Delsarte–Yudin and Cohn–Woo three-point bounds for 30 particles on the sphere S³ with the Gaussian core exp(−5r²)

N = 30 classical particles lie on the unit sphere in ℝ⁴, and r is the chord between two. The energy E sums exp(−5r²) over all 435 pairs, and E₀ is its minimum.

Bounds are rounded outwards (lower ones down, upper ones up). The percentages that pairs and triples leave or close come from the printed bounds, and shares of the slack are rounded so that they add up.

With t = x·y = 1 − r²/2, a pair has f(t) = exp(10t − 10). The zonal polynomials of S³ are P₁ = t, P₂ = (4t² − 1)/3, P₃ = 2t³ − t, P₄ = (16t⁴ − 12t² + 1)/5, P₅ = (16t⁵ − 16t³ + 3t)/3, P₆ = (64t⁶ − 80t⁴ + 24t² − 1)/7, … By the addition theorem, each structure factor S_k = 1 + (1/15) Σ_pairs P_k(t) is a sum of squares. For h = Σ c_k P_k,
E = 450 c₀ − 15 h(1) + Σ_pairs (f − h) + 15 Σ_(k≥1) c_k S_k,
so E₀ ≥ 450 c₀ − 15 h(1) if h ≤ f and c₁, c₂, … ≥ 0.

Where should h touch f? The uniform moments are ⟨t^j⟩ = 0, 1/4, 0, 1/8, 0, 5/64, … If S₁ to S_m vanished, a particle's 29 partners would have Σ t^j = 30⟨t^j⟩ − 1 = −1, 13/2, −1, 11/4, −1, 43/32, … up to j = m. Rule m, the Gauss or Radau quadrature for these sums, puts w partners at each root t of a polynomial. As f's derivatives are nonnegative, its Hermite interpolant there is an h ≤ f. Each has c_k ≥ 0, and proves E₀ ≥ 15 Σ w f. The last column is the rule's own 1 + Σ w P_(m+1)(t), which no real configuration can make negative. All entries are calculated from the unrounded t and w.
m | polynomial | t (w) | f(t) | lower bound | S_(m+1)
1 | 29t + 1 | −1/29 (29) | 3.216×10⁻⁵ | 0.01 | −8.6
2 | (t + 1)(56t − 11) | −1 (5.6), 0.196 (23.4) | 2.061×10⁻⁹, 0.0003237 | 0.11 | −8.8
3 | 50t² + 6t − 11 | −0.533 (13.72), 0.413 (15.28) | 2.202×10⁻⁷, 0.002819 | 0.64 | −3.8
4 | (t + 1)(66t² − 10t − 11) | −1 (1.85), −0.339 (15.04), 0.491 (12.12) | 2.061×10⁻⁹, 1.523×10⁻⁶, 0.006157 | 1.119 | −3.0
5 | 16t³ + 6t² − 6t − 1 | −0.760 (5.71), −0.153 (13.3), 0.538 (9.99) | 2.268×10⁻⁸, 9.848×10⁻⁶, 0.009851 | 1.477 | 0
The rule for m = 6 is the same. Rule 5 has S₇ = 4.7, S₈ = 1.9, S₉ = −1.6, S₁₀ = 0.86, S₁₁ = 0.99. Imposing S_k ≥ 0 up to k = 20 gives 1.526.

For an explicit h of degree 5, round the nodes to −0.75, −0.75, −0.15, −0.15, 0.55, 0.55 (doubled where h is tangent). Calculated unrounded and shown to 5 decimals (or to one digit where that would give 0), f's divided differences are
order 0: 3×10⁻⁸, 3×10⁻⁸, 0.00001, 0.00001, 0.01111, 0.01111
order 1: 3×10⁻⁷, 0.00002, 0.0001, 0.01586, 0.11109
order 2: 0.00003, 0.00014, 0.02251, 0.13605
order 3: 0.00019, 0.0172, 0.1622
order 4: 0.01309, 0.11154
order 5: 0.07573
h = 3×10⁻⁸ + (3×10⁻⁷)(t + 0.75) + 0.00003(t + 0.75)² + 0.00019(t + 0.75)²(t + 0.15) + 0.01309(t + 0.75)²(t + 0.15)² + 0.07573(t + 0.75)²(t + 0.15)²(t − 0.55)
= −0.00033 − 0.00464t − 0.01389t² + 0.02716t³ + 0.10775t⁴ + 0.07573t⁵
= 0.00967 + 0.03261 P₁ + 0.05019 P₂ + 0.05144 P₃ + 0.03367 P₄ + 0.0142 P₅.
Here f − h = (t + 0.75)²(t + 0.15)²(t − 0.55)² f⁽⁶⁾(ξ)/720 ≥ 0, h(1) = 0.1918 and E₀ ≥ 1.47.

Could real particles follow rule 5? Call its shells A, B, C. The polynomials ℓ_a = Σ ℓ_ak P_k that are 1 on shell a and 0 on the others are 0.2128 − 0.4885 P₁ + 0.9513 P₂, 0.3789 − 0.5295 P₁ − 1.7876 P₂, 0.4083 + 1.0181 P₁ + 0.8363 P₂. Sums of their products would be uniform averages, so a pair in shell c, at t, would carry 30 Σ ℓ_ak ℓ_bk P_k(t)/n_k − ℓ_a(1)δ_bc − ℓ_b(1)δ_ac triangles with the other sides a and b, where n_k = 1, 4, 9 counts harmonics. The table uses the unrounded t and ℓ, and takes each triangle on one of its sides.
ab on c | Gram determinant | count
AA on A | −1.612 | −0.035
AB on A | −0.356 | 0.404
AC on A | 0.177 | 4.339
BB on A | 0.34 | 7.364
BC on A | 0.234 | 5.536
CC on A | −0.597 | 0.112
BB on B | 0.923 | 4.642
BC on B | 0.689 | 4.502
CC on B | 0.309 | 3.109
CC on C | 0.443 | 4.781
The count is negative for AA on A. The count is positive, although a negative determinant forbids the triangle, for AB on A and CC on A.

For three distinct particles x, y, z let u = x·y, v = x·z, p = y·z − uv and q = (1 − u²)(1 − v²). The zonal polynomials of the azimuths about x become Q₀ = 1, Q₁ = p, Q₂ = (3p² − q)/2, Q₃ = (5p³ − 3pq)/2, Q₄ = (35p⁴ − 30p²q + 3q²)/8, Q₅ = (63p⁵ − 70p³q + 15pq²)/8, … Averaged over triples, M_k[i, j] = 28⟨u^i v^j Q_k⟩ + ⟨u^(i+j) (1 − u²)^k⟩ is positive semidefinite, by the same addition theorem, and the Gram determinant requires q ≥ p². A semidefinite program adds this up to total degree D, and interval arithmetic verifies its bound.
D | moments | nearest shells t (w) with w > 0.06, uncertified | lower bound | seconds
10 | 66 | −0.79 (4.5), −0.4 (4.3), −0.32 (0.8), −0.07 (9.9), 0.55 (9.6) | no gain | 0.9
12 | 101 | …, −0.44 (2.6), −0.3 (3.3), −0.06 (9.1), 0.54 (9.5), 0.62 (0.1) | 1.532 | 1.0
14 | 146 | …, −0.27 (6.8), −0.02 (6.6), 0.24 (0.4), 0.55 (9.2), 0.63 (0.2) | 1.551 | 3.5
16 | 203 | …, −0.4 (4.3), −0.13 (8.1), 0.1 (2.8), 0.45 (0.5), 0.55 (8.8) | 1.5673 | 11

The best of 1000 numerical descents has, numerically, 13 kinds of site, with t from −0.949 to 0.622. Its verified energy gives 1.5673 ≤ E₀ ≤ 1.6636. Pairs alone leave 8.3% of the upper bound. Triples close 0% of that at D = 10, 4.4% at D = 12, 18.2% at D = 14 and 30.0% at D = 16, leaving 5.8%.

At D = 14 the gain over pairs (uncertified) falls to 7% without M₁, 38% without M₂, 30% without M₃, 87% without M₄ and 41% without M₅. It stays above 95% without any one of q ≥ p² and M₀. These tests don't cover the other constraints. At D = 16, S₁ to S₉ are 0, 0.00037, 0.00014, 0.0086, 0.00044, 0.60, 3.7, 1.4, 0.21 in the relaxed optimum (where 0 means under 10⁻⁴) and 0.00011, 0.0037, 0.0057, 0.010, 0.053, 0.81, 3.3, 1.3, 0.27 in the trial. On the trial, the certificate's slack comes from penalized triangles (39%), M₄ (14%), M₅ (14%), M₂ (10%), M₃ (10%), M₁ (6%) and smaller terms (7%).